An electron in a layer with image forces, a magnetic field and a Neumann wall: Temple and Lehmann bounds

In effective atomic units, H = −½ d²/dz² − 0.25/z + 0.125z² acts in the 1D continuum region 0 < z < 4, with ψ = 0 at z = 0 and ∂ψ/∂z = 0 at z = 4. The 1/z term is the attraction to an image charge. A magnetic field B = 0.5 lies in the plane of the walls, and the momentum along them centres its parabola at z = 0. Enclose E, the lowest level.

Bounds, including intermediate ones, are rounded outwards (lower ones down, upper ones up). Gaps and percentages come from the printed numbers.

If E < ρ ≤ E₂, the second level, then (H − E)(H − ρ) ≥ 0. That gives Temple's E ≥ ⟨H⟩ − variance/(ρ − ⟨H⟩) whenever ⟨H⟩ < ρ. A polynomial with one node whose local energy Hψ/ψ is proved to exceed 1.463 shows that E₂ does too. Rounding down, take ρ = 1.46.

Put z = 4x and write ψ = f(x). On 0 < x < 1,
  Hf = [−x f″ − (2 − 64x³)f]/(32x).
The measure is dx, and f needs f(0) = 0 and f′(1) = 0. The first three basis functions are
  f₁ = 2x − x²,  Hf₁ = −1/16 + (1/16)x + 4x³ − 2x⁴
  f₂ = 3x² − 2x³,  Hf₂ = −3/16 + (3/16)x + (1/8)x² + 6x⁴ − 4x⁵
  f₃ = 4x³ − 3x⁴,  Hf₃ = −(3/4)x + (7/8)x² + (3/16)x³ + 8x⁵ − 6x⁶
i, j | ⟨fᵢ, fⱼ⟩ | ⟨fᵢ, Hfⱼ⟩ | ⟨Hfᵢ, Hfⱼ⟩
1, 1 | 8/15 | 3607/6720 | 57641/80640
1, 2 | 13/30 | 157/320 | 114221/161280
2, 2 | 13/35 | 1877/4032 | 5037/7040
1, 3 | 38/105 | 1499/3360 | 487891/709632
2, 3 | 9/28 | 4367/10080 | 831379/1182720
3, 3 | 2/7 | 182767/443520 | 2712803/3843840

Alone, f₁ has ⟨H⟩ = 3607/3584 ≈ 1.0064 and variance 0.3274. Subtracting 0.3274/0.4536 ≈ 0.7218 gives E ≥ 0.284.
The 2×2 secular equation 349440ε² − 759968ε + 310267 = 0 has roots 0.54468 and 1.6302 (rounded up), so E ≤ 0.54468. Lehmann's vector, which maximizes the Temple bound, is near
  f = 6f₁ − 5f₂ = 12x − 21x² + 10x³,
  Hf = 9/16 − (9/16)x − (5/8)x² + 24x³ − 42x⁴ + 20x⁵,
with ⟨H⟩ = 30721/50112 ≈ 0.6130 and variance 0.07746. Subtracting 0.07746/0.847 ≈ 0.0915 gives E ≥ 0.5215.
The 3×3 secular equation ε³ − 4.69276ε² + 6.21592ε − 2.14609 ≈ 0 has roots 0.54022, 1.4947 and 2.6579 (rounded up), so E ≤ 0.54022. Lehmann's vector is near
  f = 5f₁ − 2f₂ − 2f₃ = 10x − 11x² − 4x³ + 6x⁴,
  Hf = 1/16 + (23/16)x − 2x² + (157/8)x³ − 22x⁴ − 8x⁵ + 12x⁶,
with ⟨H⟩ = 368141/582912 ≈ 0.63156 and variance 0.08180. Subtracting 0.08180/0.8284 ≈ 0.09874 gives E ≥ 0.5328.

More polynomials close the gap, which is given relative to Δ = E₂ − E ≈ 0.928:
functions | Ritz upper | Temple with Ritz's vector | Lehmann lower | gap/Δ | seconds
1 | 1.01 | 0.28 | 0.28 | 0.79 | 0.002
2 | 0.545 | 0.505 | 0.523 | 0.024 | 0.002
3 | 0.5403 | 0.4917 | 0.5331 | 0.0078 | 0.004
4 | 0.5357 | 0.5285 | 0.5345 | 0.0013 | 0.005
6 | 0.534927 | 0.534701 | 0.534868 | 6.4e-5 | 0.009
8 | 0.5349193 | 0.5349164 | 0.5349180 | 1.4e-6 | 0.01
11 | 0.53491922163 | 0.53491922110 | 0.53491922140 | 2.5e-10 | 0.04

At ρ = 1.46, raising the lower bound from 0.5331 to 0.53491922140 closes 25% of the 3-function gap.

The lowest level of H + gz is concave in g, with slope ⟨z⟩. Local-energy bounds put it above 0.549895 at g = 0.01, above 0.519849 at g = −0.01 and below 0.534920 at g = 0. The two chords give 1.4975 ≤ ⟨z⟩ ≤ 1.5071.